Ising model on the pyrochlore lattice, with J₁, J₃, J₃′, J₄, J₅ and J₆

The infinite pyrochlore lattice has sites (0,0,0), (1,1,0), (1,0,1), (0,1,1), repeated with periods (2,2,0), (2,0,2) and (0,2,2), with metric R² = x² + y² + z². Each site has a spin σ = ±1, and H = Σ J σᵢσⱼ, counting each pair once, with couplings labelled by symmetry class.

class | R² | example | pairs per site
1 | 2 | (0,0,0) to (1,1,0) | 3
3 | 8 | (0,0,0) to (−2,2,0), no site at its midpoint | 3
3′ | 8 | (0,0,0) to (2,2,0), a site at its midpoint | 3
4 | 10 | (0,0,0) to (−3,1,0) | 6
5 | 14 | (0,0,0) to (3,2,1) | 12
6 | 16 | (0,0,0) to (4,0,0) | 3

Bound the ground-state energy per site, E₀, for (J₁, J₃, J₃′, J₄, J₅, J₆) = (3, 1, −1, −1, −1, 1) and (5, 1, 2, −1, −1, −1).

With spatial averages C = ⟨σᵢσⱼ⟩, the energy per site is E = 3J₁C₁ + 3J₃C₃ + 3J₃′C₃′ + 6J₄C₄ + 12J₅C₅ + 3J₆C₆. An inequality that holds in every state of a small cluster can be averaged over all the cluster's symmetry images. That makes it a linear constraint on these moments in any configuration, periodic or not. Below, a, b, c, … are the values on a cluster's sites, in order, and brackets give the classes of their pairs. Each step adds a constraint that the last optimum violates, and minimizes E again. The steps were picked from a wider search, with the final certificate known.

For (3, 1, −1, −1, −1, 1), E = 9C₁ + 3C₃ − 3C₃′ − 6C₄ − 12C₅ + 3C₆. Term by term, E ≥ −36 at the moments (C₁, C₃, C₃′, C₄, C₅, C₆) = (−1, −1, 1, 1, 1, −1).
On the triangle a (0,0,0), b (4,0,0), c (2,3,1) [ac, bc in class 5; ab in 6], ⟨(a+b−c)²⟩ = 3 − 4C₅ + 2C₆ ≥ 1, as the sum is odd, so L₁ = 1 − 2C₅ + C₆ ≥ 0. It was −2 at the last optimum; now linear programming gives E ≥ −30 at (−1, −1, 1, 1, 1, 1).
On the triangle a (0,0,0), b (−3,1,0), c (0,1,1) [ac in 1; ab, bc in 4], (a−b+c)² ≥ 1 gives L₂ = 1 + C₁ − 2C₄ ≥ 0. It was −2; now E ≥ −24 at (−1, −1, 1, 0, 1, 1).
On (0,0,0), (3,2,1), (1,2,3) [bc in 3; ab, ac in 5], (b+c−a)² ≥ 1 gives L₃ = 1 + C₃ − 2C₅ ≥ 0. It was −2; now E ≥ −18 at (−1, −1, 1, 0, 0, −1).
On (0,0,0), (1,1,0), (1,0,1) [all pairs in class 1], (a+b+c)² ≥ 1 gives L₄ = 1 + 3C₁ ≥ 0. It was −2; now E ≥ −14 at (−1/3, −1, 1, 1/3, 0, −1).
On (−2,−2,0), (0,0,0), (1,0,1) [bc in 1; ab in 3′; ac in 5], (b+c−a)² ≥ 1 gives L₅ = 1 + C₁ − C₃′ − C₅ ≥ 0. It was −1/3; now E ≥ −13 at (−1/3, −1, 2/3, 1/3, 0, −1).
On (0,0,0), (2,2,0), (2,0,2) [bc in 3; ab, ac in 3′], (b+c−a)² ≥ 1 gives L₆ = 1 + C₃ − 2C₃′ ≥ 0. It was −4/3; now E ≥ −12 at (−1/3, −1/3, 1/3, 1/3, 1/3, −1/3).
On a (0,0,0), b (1,1,0), c (1,0,1), d (0,1,1), e (3,2,1), f (2,3,1), g (3,1,2), k (1,3,2), l (2,1,3), m (1,2,3) [ab, ac, ad, bc, bd, cd, ef, eg, fk, gl, km, lm in 1; be, bf, cg, cl, dk, dm, ek, el, fg, fm, gm, kl in a further class 2, with R² = 6; bg, bk, ce, cm, df, dl, em, fl, gk in 3; bl, bm, cf, ck, de, dg in 4; ae, af, ag, ak, al, am in 5], ⟨(e+f+g+k+l+m−2a−b−c−d)²⟩ = 13 + 30C₁ − 6C₃ − 12C₄ − 24C₅ ≥ 1, so L₇ = 2 + 5C₁ − C₃ − 2C₄ − 4C₅ ≥ 0. It was −4/3; now E ≥ −34/3 at (−1/3, −7/9, 1/9, 1/3, 1/9, −7/9).
On (0,0,0), (−2,2,0), (−2,0,2) [all pairs in class 3], (a+b+c)² ≥ 1 gives L₈ = 1 + 3C₃ ≥ 0. It was −4/3; now E ≥ −10 at (−1/3, −1/3, 1/3, 1/3, 0, −1).
The certificate is E + 10 = 3L₁ + (3/2)L₂ + (3/2)L₆ + (3/2)L₇ + L₈, in which no term is negative. From above, a search of periodic cells suggests σ = −1 only at (0,0,0), (2,2,0), (1,5,0), (0,1,1), (3,2,1), (1,4,1), (1,3,2), (0,3,3), with periods (2,0,2), (2,4,−2), (−2,4,2) (16-site cell). Per cell 32 of 48, 32 of 48, 16 of 48, 32 of 96, 96 of 192 and 48 of 48 pairs are antiparallel, which matches the optimum, so E₀ = −10.
Relative to the ordering energy (a uniformly random configuration’s energy minus this one’s), 10, the gap went 260%, 200%, 140%, 80%, 40%, 30%, 20%, 13%, 0, and dropping one constraint reopens it to 20% (L₁), 16% (L₂), 10% (L₆), 20% (L₇) or 13% (L₈). For general couplings the multipliers are 3J₆ on L₁, (6J₅ + 3J₆ − 6J₄)/2 on L₂, J₁ + J₄ + 4J₅ + 2J₆ on L₄, −3J₃′/2 on L₆, (−6J₅ − 3J₆)/2 on L₇ and (2J₃ + J₃′ − 2J₅ − J₆)/2 on L₈. Varying J₃′ alone, the proof holds for −3 ≤ J₃′ ≤ 0. Below −3 the structure is beaten by σ = +1 everywhere, with moments (1, 1, 1, 1, 1, 1).

For (5, 1, 2, −1, −1, −1), E = 15C₁ + 3C₃ + 6C₃′ − 6C₄ − 12C₅ − 3C₆. With L₁ to L₈, E ≥ −17 at (−1/3, −1/3, −1, 1/3, 0, 1).
On (0,0,0), (1,1,0), (2,2,0) [ab, bc in 1; ac in 3′], (a+b+c)² ≥ 1 gives L₉ = 1 + 2C₁ + C₃′ ≥ 0. It was −2/3, but (0, −1/3, −1, 1/2, 1/3, 1) still reaches −17.
On (0,0,0), (4,0,0), (1,1,0) [ac in 1; bc in 4; ab in 6], (a−b+c)² ≥ 1 gives L₁₀ = 1 + C₁ − C₄ − C₆ ≥ 0. It was −1/2; now E ≥ −31/2 at (0, −1/3, −1, 1/2, 1/3, 1/2).
On (3,−1,0), (0,0,0), (2,2,0) [bc in 3′; ab, ac in 4], (b+c−a)² ≥ 1 gives L₁₁ = 1 + C₃′ − 2C₄ ≥ 0. It was −1; now E ≥ −15 at (0, 0, −1, 0, 1/2, 1).
On the sites of L₆, (a+b+c)² ≥ 1 gives L₁₂ = 1 + C₃ + 2C₃′ ≥ 0. It was −1; now E ≥ −13 at (−1/3, −1/3, −1/3, −1/3, 1/3, 1).
The certificate is E + 13 = 3L₇ + L₈ + 3L₁₂ + 3(1 − C₆). Take σ = −1 only where 2x + y ≡ 0, 1 mod 4 (8-site cell). Per cell 16 of 24, 16 of 24, 16 of 24, 32 of 48, 32 of 96 and 0 of 24 pairs are antiparallel, which matches the optimum, so E₀ = −13.
Relative to the ordering energy, 13, the gap went 31%, 31%, 19%, 15%, 0, and dropping one constraint reopens it to 38% (L₇) or 15% (L₁₂). Dropping just L₈ costs nothing. The simpler choice of σ = +1 everywhere has moments (1, 1, 1, 1, 1, 1), so the certificate's nonzero terms are L₈ = 4 and L₁₂ = 4, and it lies 4 + 3·4 = 16 above the lower bound.

The searches whose results were kept took 0.06 s, with candidate clusters and inequalities already listed.